Is there a bond in the 3dδ state of an electron and the charges 0.8 and 0.6?

An electron in ℝ³ has H = −½Δ − 0.8/r_A − 0.6/r_B in atomic units, with A and B fixed R apart. In ξ = (r_A+r_B)/R and η = (r_B−r_A)/R, the level that becomes 3d in the united atom, 3dδ, has axial angular momentum m = 2, no node in ξ and no node in η. With its energy E(R), does W = E + 0.48/R have a well, or dip under its limit at infinite R?

Bounds are rounded outwards (lower ones down, upper ones up), with the well's depth and R²E rounded down, and distances after "good to" up. The percentage comes from the printed numbers.

At large R, 3dδ becomes A's n = 3 parabolic state with n₁ = 0, n₂ = 0, at −8/225. There W ≈ −0.03556 − 3/(25R) + 135/(4R³) (uncertified), which attracts at long range through the charges 0.6 and −0.2 of the fragments.

With E = −2p²/R², 2r_Ar_B(H−E) is the sum of X = −∂(ξ²−1)∂ + 4/(ξ²−1) + p²(ξ²−1) − 1.4Rξ on ξ > 1 and Y = −∂(1−η²)∂ + 4/(1−η²) + p²(1−η²) − 0.2Rη on |η| < 1. X's lowest eigenvalue α and Y's lowest β grow with p and cancel at the level, so 3dδ lies above a trial energy exactly when α + β > 0 there. On Laguerre and Legendre series, X and Y are diagonal plus a sum of squares. Dropping the squares beyond a cut gives exact floors under α and β, and zeroing the coefficients beyond it gives ceilings.
An uncertified scan of the curve suggests three distances, and their energies the trial value W = −0.0401, where p² = 0.24R + 0.02005R²:
R = 15, p² ≈ 8.1113: α ≥ −12.42 and β ≥ 12.45, so α + β ≥ 0.03.
R = 20, p² ≈ 12.820: α ≤ −15.77 and β ≤ 15.75, so α + β ≤ −0.02.
R = 25, p² ≈ 18.531: α ≥ −19.0 and β ≥ 19.2, so α + β ≥ 0.2.
So W is under −0.0401 at 20 but above it at 15 and 25, and has a minimum between. Shorter cuts at N Laguerre and L Legendre terms show how many that takes:
N | L | W(15) ≥ | W(20) ≤ | W(25) ≥ | well? | time
2 | 2 | −0.07931 | −0.03864 | −0.09575 | undecided | 4 ms
2 | 4 | −0.04049 | −0.04009 | −0.04753 | undecided | 4 ms
2 | 6 | −0.04004 | −0.04014 | −0.03969 | yes | 4 ms
3 | 8 | −0.03998 | −0.04016 | −0.03956 | yes | 4 ms

Closer triples narrow it. W(18) is at least 1.3×10⁻⁵ under W(17) and 4.3×10⁻⁵ under W(19). W(17.6) is at least 2.4×10⁻⁶ under W(17.4) and 1.3×10⁻⁷ under W(17.8). W(17.68) is at least 2.3×10⁻⁸ under W(17.66) and 1.7×10⁻⁹ under W(17.7). So a minimum lies within 0.02 of 17.68, where W ≤ −0.04029.

Here are more enclosures along 3dδ. The kinetic energy T, and W's slope, which the virial theorem gives as −(W+T)/R from unrounded values, are uncertified.
R | E | W + 8/225 | T | slope
11 | [−0.08053, −0.08052] | [−0.00134, −0.00132] | 0.0537 | −0.0015
14 | [−0.07390, −0.07389] | [−0.00406, −0.00404] | 0.0460 | −0.00046
18 | [−0.06696, −0.06695] | [−0.00474, −0.00472] | 0.0400 | 2×10⁻⁵
22 | [−0.06176, −0.06175] | [−0.00439, −0.00437] | 0.0372 | 0.00012
28 | [−0.05635, −0.05634] | [−0.00366, −0.00364] | 0.0362 | 0.00011
44 | [−0.04896, −0.04895] | [−0.00250, −0.00248] | 0.0359 | 4.9×10⁻⁵
60 | [−0.04545, −0.04544] | [−0.00190, −0.00188] | 0.0357 | 2.9×10⁻⁵

To cover the gaps between these points, note that the product RE falls as R grows, with slope −T. So a floor under E at R keeps W ≥ −0.045 inwards as far as (RE + 0.48)/(−0.045):
E(60) ≥ −0.0455 gives RW ≥ −2.25, good to 50.
E(50) ≥ −0.0474 gives RW ≥ −1.89, good to 42.
E(42) ≥ −0.0496 gives RW ≥ −1.6032, good to 35.7.
E(35.7) ≥ −0.052 gives RW ≥ −1.3764, good to 30.6.
E(30.6) ≥ −0.0547 gives RW ≥ −1.19382, good to 26.6.
E(26.6) ≥ −0.0575 gives RW ≥ −1.0495, good to 23.4.
E(23.4) ≥ −0.0603 gives RW ≥ −0.93102, good to 20.7.
E(20.7) ≥ −0.0633 gives RW ≥ −0.83031, good to 18.5.
E(18.5) ≥ −0.0663 gives RW ≥ −0.74655, good to 16.6.
E(16.6) ≥ −0.0692 gives RW ≥ −0.66872, good to 14.9.
E(14.9) ≥ −0.0722 gives RW ≥ −0.59578, good to 13.3.
E(13.3) ≥ −0.0754 gives RW ≥ −0.52282, good to 11.7.
E(11.7) ≥ −0.0789 gives RW ≥ −0.44313, good to 9.9.
E(9.9) ≥ −0.0834 gives RW ≥ −0.34566, good to 7.7.
E(7.7) ≥ −0.0895 gives RW ≥ −0.20915, good to 4.7.
E(4.7) ≥ −0.0988 gives RW ≥ 0.01564, good to 0.
That is 16 steps. W ≥ −0.041 takes 51 steps (0.3 s). W ≥ −0.0404 takes 133 steps (0.6 s).

As the lowest level of its symmetry, 3dδ also has a concave R²E, since in lengths scaled by R it is the minimum of expectation values that are linear in R. So its chords are floors. W ≥ −0.041 takes 9 chords, among them (coefficients rounded)
5 to 10: R²E from −2.446 to −8.305, so W ≥ 3.413/R² − 0.6918/R ≥ −0.03506
10 to 15: R²E from −8.305 to −16.2, so W ≥ 7.485/R² − 1.099/R ≥ −0.04035
15 to 20: R²E from −16.2 to −25.67, so W ≥ 12.21/R² − 1.414/R ≥ −0.04094
20 to 25: R²E from −25.67 to −36.73, so W ≥ 18.57/R² − 1.732/R ≥ −0.04039
25 to 30: R²E from −36.73 to −49.5, so W ≥ 27.12/R² − 2.074/R ≥ −0.03966
The closer floor −0.040302 takes 16 chords.

So the least W for R ≤ 60 is in [−0.040302, −0.04029], a gap of 0.25% of the depth 0.00473 that comes next. 3dδ is bound by at least 0.00473 hartree (0.12 eV) against −8/225. Multiplying both charges by t, at R/t, multiplies E by t² and the repulsion by t³, so it stays bound for t < 1 + 0.00473×17.68/0.48, which is at least 1.17.